Handy–Bessis bounds for the potential 0.1x⁶ − x² on −2 < x < 2

A particle is held in −2 < x < 2 by hard walls, where ψ = 0. It has H = ½p² + V, with V = 0.1x⁶ − x² and ħ = m = 1. V has local minima of −1.22 at x ≈ ±1.35; a local maximum of 0 at x = 0. Bound the lowest level, E₀.

Bounds, including derived ones, are rounded outwards (lower ones down, upper ones up). Widths and widening factors come from the printed numbers.

The lowest state has no node, so μₜ = ∫xᵗψ dx are the moments of a positive measure. For a test function h, (H − E)h = R with
  R = −0.5h″ + (0.1x⁶ − x² − E)h.
At E = E₀, ∫Rψ dx = −σh(−2) − σh(2), where σ = 0.5|ψ′| at x = 2. Taking h = xᵗ for even t gives
  0.1μₜ₊₆ − μₜ₊₂ − Eμₜ − 0.5t(t − 1)μₜ₋₂ + 2σ·2ᵗ = 0
With μ₀ = 1, in terms of E, μ₂, μ₄ and μ₆,
  σ = 0.5E + 0.5μ₂ − 0.05μ₆
  μ₈ = 10 − 40E − 40μ₂ + 10Eμ₂ + 10μ₄ + 4μ₆
  μ₁₀ = −160E − 100μ₂ + 10Eμ₄ + 26μ₆
  μ₁₂ = 100 − 1040E − 1040μ₂ + 100Eμ₂ + 250μ₄ + 104μ₆ + 10Eμ₆
  μ₁₄ = −4060E − 400E² − 3560μ₂ − 400Eμ₂ + 100E²μ₂ + 200Eμ₄ + 796μ₆ + 40Eμ₆

Their Hankel matrix must be positive, also when weighted by 4 − x². For instance,
  μ₄μ₈ − μ₆² = 10μ₄ − 40Eμ₄ − 40μ₂μ₄ + 10Eμ₂μ₄ + 10μ₄² + 4μ₄μ₆ − μ₆² ≥ 0
Where that fails, some h has R > 0 and is not negative at a wall, which the integral above forbids at E₀. At E = −0.6,
  h = −x⁴ + 17
  h″ = −12x²
  R = −0.1x¹⁰ + 2.7x⁶ − 0.6x⁴ − 11x² + 10.2
R is positive for −2 < x < 2, with minimum 0.44 at x ≈ ±1.15. As h > 0 too, the local energy E + R/h exceeds E, and E₀ > −0.6 (Barta).
At E = −0.165,
  h = −x¹⁰ + 9.1x⁸ − 11x⁶ − 105x⁴ + 107x² + 651
  h″ = −90x⁸ + 509.6x⁶ − 330x⁴ − 1260x² + 214
  R = −0.1x¹⁶ + 0.91x¹⁴ − 0.1x¹² − 19.765x¹⁰ + 68.2015x⁸ − 86.515x⁶ + 40.675x⁴ − 3.345x² + 0.415
R is positive for −2 < x < 2, with minimum 0.19 at x ≈ ±1.06. Also h > 0, so E₀ > −0.165.
At E = −0.08,
  h = −x⁶ + 7.4x⁴ − 5x² − 34
  h″ = −30x⁴ + 88.8x² − 10
  R = −0.1x¹² + 0.74x¹⁰ + 0.5x⁸ − 10.88x⁶ + 20.592x⁴ − 10.8x² + 2.28
R is positive for −2 < x < 2, with minimum 0.57 at x ≈ ±0.602. Here h(2) = 0.4, and h changes sign at x ≈ ±1.98. Kept only where h < 0, so that hR < 0, the test function is a trial state of energy below E, so E₀ < −0.08.
At E = −0.15,
  h = x¹⁰ − 9.2x⁸ + 9x⁶ + 121.4x⁴ − 113x² − 734
  h″ = 90x⁸ − 515.2x⁶ + 270x⁴ + 1456.8x² − 226
  R = 0.1x¹⁶ − 0.92x¹⁴ − 0.1x¹² + 21.49x¹⁰ − 66.68x⁸ + 64.15x⁶ − 3.79x⁴ − 11.35x² + 2.9
R is positive for −2 < x < 2, with minimum 0.32 at x ≈ ±0.596. Here h(2) = 1.2, and h changes sign just inside the walls, so E₀ < −0.15.
The table has the best bounds found as more moments are used, each with an exactly checked h. Diagonalization guides the search for E. The interval's width is relative to the first excitation energy, E₁ − E₀ ≈ 0.600.

moments up to | largest parity block | E₀ | width | seconds
x⁶ | 2 | ≥ −1.23 | — | 0.03
x⁸ | 3 | ≥ −0.78 | — | 0.05
x¹⁰ | 3 | [−0.44, 0.33] | 1.3 | 0.05
x¹² | 4 | [−0.27, −0.10] | 0.28 | 0.06
x¹⁴ | 4 | [−0.25, −0.10] | 0.25 | 0.05
x¹⁶ | 5 | [−0.1637, −0.151] | 0.021 | 0.06
x²⁰ | 6 | [−0.1608, −0.1594] | 0.0023 | 0.07
x²⁴ | 7 | [−0.159978, −0.159933] | 7.5×10⁻⁵ | 0.08
x²⁸ | 8 | [−0.1599596, −0.1599578] | 3.0×10⁻⁶ | 0.1
x³² | 9 | [−0.159958616, −0.159958586] | 5.0×10⁻⁸ | 0.1

With moments up to x¹⁶: leaving out the matrix weighted by 4 − x² widens the interval to [−0.42, −0.140], by a factor of 22.

Let E* be the lowest level for odd states. With test functions x h, and now μₜ = ∫xᵗ x ψ dx and σ = 0.5x |ψ′| at x = 2,
  R = −0.5h″ − x⁻¹h′ + (0.1x⁶ − x² − E)h
  0.1μₜ₊₆ − μₜ₊₂ − Eμₜ − 0.5t(t + 1)μₜ₋₂ + 2σ·2ᵗ = 0
  σ = 0.5E + 0.5μ₂ − 0.05μ₆
  μ₈ = 30 − 40E − 40μ₂ + 10Eμ₂ + 10μ₄ + 4μ₆
  μ₁₀ = −160E − 60μ₂ + 10Eμ₄ + 26μ₆
At E = 0.37,
  h = −x⁸ + 12.4x⁶ − 43x⁴ − 48x² + 342.6
  h′ = −8x⁷ + 74.4x⁵ − 172x³ − 96x
  h″ = −56x⁶ + 372x⁴ − 516x² − 96
  R = −0.1x¹⁴ + 1.24x¹² − 3.3x¹⁰ − 16.83x⁸ + 108.672x⁶ − 196.49x⁴ + 105.16x² + 17.238
R is positive for −2 < x < 2, with minimum 0.46 at x ≈ ±1.31. Also h > 0, so E* > 0.37.
At E = 0.48,
  h = x⁸ − 13x⁶ + 47x⁴ + 37x² − 323
  h′ = 8x⁷ − 78x⁵ + 188x³ + 74x
  h″ = 56x⁶ − 390x⁴ + 564x² + 74
  R = 0.1x¹⁴ − 1.3x¹² + 3.7x¹⁰ + 16.22x⁸ − 109.06x⁶ + 213.44x⁴ − 164.76x² + 44.04
R is positive for −2 < x < 2, with minimum 0.25 at x ≈ ±0.843. Here h(2) = 1, and h changes sign just inside the walls, so E* < 0.48.
Moments up to x³² put E* in [0.439915651, 0.439915665], and E* − E₀ in [0.599874237, 0.599874281].